Weighted cluster bounds for the spinless model with two repulsions on the simple cubic lattice at n = 1/2

Spinless fermions move on an infinite three-dimensional lattice. The bond vectors, in the lattice basis, are of two types:
  α: (1,0,0), (0,1,0), (0,0,1), with t = 1, V = 3
  β (farther pairs): (1,1,0), (1,0,1), (1,0,−1), (1,−1,0), (0,1,1), (0,1,−1), with t = 0, V = 1.5
Each site has 18 bonds.

  H = Σ_bonds [−t T_ij + V q_i q_j],

with T_ij = c†_i c_j + h.c. and q_i = n_i − ½. There are n = 1/2 fermions per site, and e is the ground-state energy per site. How well do clusters of 2 to 14 sites bound e from below?

Bounds are rounded outwards (lower ones down, upper ones up), and a tiny safety margin can shift even round values. Unless stated otherwise, gaps and percentages come from the printed numbers.

Single bonds. First write H as a sum of two-site operators h.
  α, 3 per cell: h = −T_12 + 3 q_1 q_2. With N = 0 to 2 fermions the lowest levels are 0.75, −1.75 and 0.75.
  β, 6 per cell: h = 1.5 q_1 q_2. The levels are 0.375, −0.375 and 0.375.
The minima add, so e ≥ 3 × (−1.75) + 6 × (−0.375) = −7.5000.

Upper bounds come from trial states. Uncorrelated sites, filled at random, have energy 0. A Hartree–Fock state in a doubled cell (densities that differ by up to 0.92 on equivalent sites) gives e ≤ −1.7073. Separate rods holding 1/2 of the bonds, in matrix-product states of bond dimension 50, give e ≤ −1.2223. A gap is the distance from a lower bound to −1.7073, relative to the energy 1.7073 gained over the uncorrelated sites.

Anderson's clusters. Averaging a ground state over the lattice's symmetries keeps its energy and gives equivalent terms equal means. So if a cluster operator h has the same total coefficient, for each type of term, as one cell of H, then e = ⟨h⟩, which is at least the lowest level λ of h over all sectors of particle number. Particle–hole symmetry makes a chemical potential unnecessary. A cluster's means refer to the lowest state of h, or to a mixture if there are several. The table gives the lower bound on e when each total is shared equally, and when the shares are optimized. Sites are named by position, so 100 is the site at (1,0,0).
row | sites | shape | bonds | largest sector | equal weights | optimized | gap | seconds
(a) | 000 001 010 | triangle | 2α 1β | 3 | −3.5262 | −3.5262 | 107% | <0.1
(b) | 000 001 010 011 | complete graph | 4α 2β | 6 | −3.0001 | −3.0001 | 76% | <0.1
(c) | 000 001 010 011 100 | seven triangles | 5α 4β | 10 | −2.6229 | −2.5289 | 48% | <0.1
(d) | 000 001 010 011 100 101 | twelve triangles | 7α 6β | 20 | −2.6049 | −2.3695 | 39% | <0.1
(e) | 000 001 002 011 101 111 | ten triangles | 6α 6β | 20 | −2.9240 | −2.3968 | 40% | <0.1
(f) | 000 001 010 011 100 101 110 | 20 triangles | 9α 9β | 35 | −2.2540 | −2.2045 | 29% | 0.1
(g) | 000 001 010 011 100 101 110 111 | 32 triangles | 12α 12β | 70 | −2.1062 | −2.1062 | 23% | <0.1
(h) | 000 001 002 010 011 100 101 110 111 | 35 triangles | 13α 14β | 126 | −2.1474 | −2.0487 | 20% | 0.6
(i) | 010 011 012 021 101 110 111 112 121 | 25 triangles | 11α 13β | 126 | −2.5372 | −2.0751 | 22% | 0.3
(j) | 000 001 002 010 011 012 100 101 110 111 | 40 triangles | 15α 16β | 252 | −2.1879 | −2.0171 | 18% | 0.5
(k) | 010 011 100 101 110 111 120 121 210 211 | 32 triangles | 13α 16β | 252 | −2.5787 | −2.0302 | 19% | 0.3
(l) | 000 001 002 010 011 012 100 101 102 110 111 112 | 60 triangles | 20α 22β | 924 | −2.0219 | −1.9521 | 14% | 0.9
(m) | 000 001 002 010 011 012 021 101 110 111 112 121 | 48 triangles | 17α 22β | 924 | −2.2755 | −1.9588 | 15% | 2
(n) | 001 002 010 011 012 020 021 101 102 110 111 112 120 121 | 72 triangles | 23α 28β | 3432 | −2.0961 | −1.9149 | 12% | 4
(o) | 011 012 021 101 102 110 111 112 120 121 122 211 212 221 | 63 triangles | 20α 29β | 3432 | −2.2720 | −1.9019 | 11% | 5
With equal weights (e), (h), (i), (j), (k), (m), (n) and (o) each lose to some smaller cluster. Optimized, (j) with 10 sites beats every equal-weight row. At equal size, optimized (o) beats (n) despite having fewer bonds.

Number the sites as listed, from 1. Row (c) has bonds α 12 13 15 24 34, β 14 23 25 35. Its optimized weights round to
  h = −1.11(T_12 + T_13)/2 − 0.27 T_15 − 1.62(T_24 + T_34)/2 + 5.34(q_1 q_2 + q_1 q_3)/2 + 2.35 q_1 q_5 + 1.31(q_2 q_4 + q_3 q_4)/2 + 2.06 q_1 q_4 + 2.44 q_2 q_3 + 4.5(q_2 q_5 + q_3 q_5)/2.
With 0, 1, 2, … fermions the lowest levels are about 4.50, −0.97, −2.530, −2.530, −0.97, 4.50. The proved minimum gives e ≥ −2.5299. A separate certificate, not shown, has less rounded coefficients, and its own minimum over all particle numbers gives −2.5289.

Row (d) has bonds α 12 13 15 24 26 34 56, β 14 16 23 25 35 46. Its optimized weights round to
  h = −0.59 T_12 − 1.81(T_13 + T_15 + T_24 + T_26)/4 − 0.6(T_34 + T_56)/2 + 2.89 q_1 q_2 + 5.16(q_1 q_3 + q_1 q_5 + q_2 q_4 + q_2 q_6)/4 + 0.95(q_3 q_4 + q_5 q_6)/2 + 7.55(q_1 q_4 + q_1 q_6 + q_2 q_3 + q_2 q_5)/4 + 1.45(q_3 q_5 + q_4 q_6)/2.
The levels are about 4.50, −0.86, −2.372, −2.369, −2.372, −0.86, 4.50. The proved minimum gives e ≥ −2.3721. A separate certificate with less rounded coefficients gives −2.3695.

Row (h) has bonds α 12 14 16 23 25 27 45 48 59 67 68 79 89, β 15 17 18 24 26 29 35 37 46 49 57 58 69 78. In its certificate, h is the sum over rows of the coefficient times the average of the operators.
operators | equal share | mean at equal shares (uncertified) | optimized coefficient, rounded
T_ij on α bonds, total −3:
  T_12 | 1/13 | 0.42 | −0.29
  T_14, T_16 | 2/13 | 0.16 | −0.44
  T_23 | 1/13 | 0.58 | −0.27
  T_25, T_27 | 2/13 | 0.11 | −0.46
  T_45, T_67 | 2/13 | 0.67 | −0.43
  T_48, T_68 | 2/13 | 0.50 | −0.39
  T_59, T_79 | 2/13 | 0.39 | −0.5
  T_89 | 1/13 | 0.04 | −0.22
q_i q_j on α bonds, total 9:
  q_1 q_2 | 1/13 | −0.17 | 1.49
  q_1 q_4, q_1 q_6 | 2/13 | 0.02 | 1.22
  q_2 q_3 | 1/13 | −0.21 | 0.22
  q_2 q_5, q_2 q_7 | 2/13 | 0.05 | 3.4
  q_4 q_5, q_6 q_7 | 2/13 | −0.15 | 1.22
  q_4 q_8, q_6 q_8 | 2/13 | −0.08 | 0.18
  q_5 q_9, q_7 q_9 | 2/13 | −0.09 | 1.22
  q_8 q_9 | 1/13 | −0.08 | 0.05
q_i q_j on β bonds, total 9:
  q_1 q_5, q_1 q_7 | 1/7 | −0.05 | 1.71
  q_1 q_8 | 1/14 | −0.11 | 0.17
  q_2 q_4, q_2 q_6 | 1/7 | −0.04 | 2.38
  q_2 q_9 | 1/14 | −0.13 | 1.37
  q_3 q_5, q_3 q_7 | 1/7 | −0.07 | 0.62
  q_4 q_6 | 1/14 | −0.05 | 0.5
  q_4 q_9, q_6 q_9 | 1/7 | 0.01 | 0.9
  q_5 q_7 | 1/14 | −0.03 | 0.88
  q_5 q_8, q_7 q_8 | 1/7 | 0.01 | 0.47
The levels are about 4.50, −0.04, −1.24, −1.96, −2.049, −2.049, −1.96, −1.24, −0.04, 4.50. The proved minimum gives e ≥ −2.0492. A separate certificate with less rounded coefficients gives −2.0487. Equal weights let ⟨T_45⟩ exceed ⟨T_89⟩ by 0.63, and the optimum brings both to about 0.32.

Reweighting (h) gains 0.0987, or 22% of its gap at equal weights. By the unrounded bounds of separate runs, reweighting only q_i q_j gives 96% of that gain and only T_ij gives 51%.

The gap 0.3414 of (h) splits among the terms of H by the difference of their uncertified means:
term | coefficient per site | mean in the bound | in the best trial state | part of the gap
T_ij on α bonds | −3 | 0.31713 | 0.13000 | 0.561
q_i q_j on α bonds | 9 | −0.07332 | −0.07629 | −0.027
q_i q_j on β bonds | 9 | −0.04860 | −0.07008 | −0.193

Result: −1.9019 ≤ e ≤ −1.7073, a gap of 11%. The lower bound comes from row (o), by a separate certificate that is not shown.